How a Zeeman field on H polarizes the rest of HGaO

HGaO is linear, in the order H–Ga–O along z. It has Ga–H = 1.53 Å and Ga–O = 1.65 Å. Ĥ is the Coulomb Hamiltonian of 10 electrons (30 more are frozen) in 9 orbitals: 8σ² 9σ² 10σ² 4π⁴ of Hartree–Fock (RHF) in cc-pVDZ, and the 4 virtual combinations closest to the STO-3G space. Its rounded integrals define a finite-basis problem, not the continuum one. Energies are in Eh, with totals counted from E(RHF) = −1998.599 Eh. The Fock levels are 8σ −1.130 (60% on O), 9σ −0.588 (54% on Ga), 10σ −0.446 (71% on O), 4π −0.400 (84% on O), 5π 0.176 (84% on Ga), 11σ 0.193 (50% on Ga) and 12σ 0.719 (62% on Ga). Percentages are uncertified weights of orbitals on atoms and, below, of vectors in excitations i → a of the RHF determinant (only the largest are listed).

ψ is the lowest of 1436 ¹A₁ states (in C₂v), with energy E₀. Let O_b be the valence spin S_z on atom b, in Löwdin-orthogonalized projections of the valence STO-3G functions. Adding −εO_a to Ĥ, where a is H, changes ⟨O_b⟩ by εR_b to first order. Bound R_b, first when b is O. Bounds are rounded outwards. Widths are taken from the printed bounds; other table entries, intermediate steps and diagnostics use unrounded values.

As an exception, the self-response's ratio to the uncoupled one comes from the printed numbers. Its range is rounded outwards.

R_b = 2⟨f|K⁻¹|g⟩, where K = Ĥ − E₀, and f and g are O_aψ and O_bψ, both triplets. An untimed diagonalization, then verified, supplies ψ and the gap in K ⪰ Δ for each symmetry in which f has a part:
symmetry | states | lowest state | Δ | f consists of | ‖f‖ | ‖g‖ | ⟨f, g⟩
³A₁ | 1880 | 86% 4π → 5π | 0.197 | 44% 9σ → 11σ and 26% 9σ → 12σ | 0.3907 | 0.5917 | −0.0075

For any x and y, with residuals r = f − Kx and s = g − Ky, J = ⟨f, y⟩ + ⟨x, s⟩ is off by ⟨r|K⁻¹|s⟩. As ‖2K⁻¹ − 1/Δ‖ ≤ 1/Δ, R_b lies in 2J + (⟨r, s⟩ ± ‖r‖‖s‖)/Δ (Barnsley–Robinson). With x = y = 0 this is (−0.007463 ± 0.3907×0.5917)/0.197 ≈ [−1.22, 1.14]. Taking x = f/ω, with f's mean excitation energy ω = 0.456, and y likewise, gives −0.0835 + (−0.005274 ± 0.2111×0.5916)/0.197 ≈ [−0.75, 0.53]. Later rows make J stationary in larger spaces: the span of O_cψ over all atoms c, or excitations of the determinant. Widths are relative to the uncertified R_b = −0.103.
x and y | dimension | ms | 2J | centre shift | ± | R_b | relative width | R_a
x = y = 0 | 0 | 9 | 0 | −0.038 | 1.173 | [−1.22, 1.14] | 2290% | [0.00, 1.55]
x ∝ f, y ∝ g | 1 | 16 | −0.083 | −0.027 | 0.634 | [−0.75, 0.53] | 1240% | [0.66, 1.13]
span of all O_cψ | 2 | 14 | −0.083 | −0.088 | 0.637 | [−0.81, 0.47] | 1240% | [0.67, 1.13]
singles | 8 | 29 | −0.08 | −0.094 | 1.358 | [−1.54, 1.19] | 2650% | [0.57, 1.90]
up to doubles | 73 | 30 | −0.097 | −0.026 | 1.065 | [−1.19, 0.95] | 2080% | [0.62, 2.01]
up to triples | 373 | 32 | −0.102 | −0.011 | 0.288 | [−0.41, 0.18] | 573% | [0.79, 1.09]
up to quadruples | 972 | 60 | −0.104 | 0.0001 | 0.054 | [−0.16, −0.04] | 117% | [0.810, 0.886]
up to quintuples | 1568 | 130 | −0.1035 | 0.0003 | 0.0103 | [−0.114, −0.092] | 21% | [0.815, 0.838]

The 2 vectors made from the correlated ψ give an interval 1.7 times narrower than the 73 excitations of the determinant.

For all atoms, beside the uncertified sum over uncoupled RHF orbitals:
b | bonds from H | ⟨f, g⟩ | uncoupled | x ∝ f, y ∝ g | span of all O_cψ | up to quintuples | first of all the trial spaces to fix the sign
H | 0 | 0.1526 | 0.278 | [0.66, 1.13] | [0.67, 1.13] | [0.815, 0.838] | x ∝ f, y ∝ g
Ga | 1 | −0.1452 | −0.247 | [−1.44, −0.20] | [−1.38, −0.08] | [−0.739, −0.707] | x ∝ f, y ∝ g
O | 2 | −0.0075 | −0.032 | [−0.75, 0.53] | [−0.81, 0.47] | [−0.114, −0.092] | up to quadruples

Alternation of the sign with the number of bonds provably fails at O. By the best bounds on R_a, the self-response is 2.93 to 3.02 times the uncoupled one.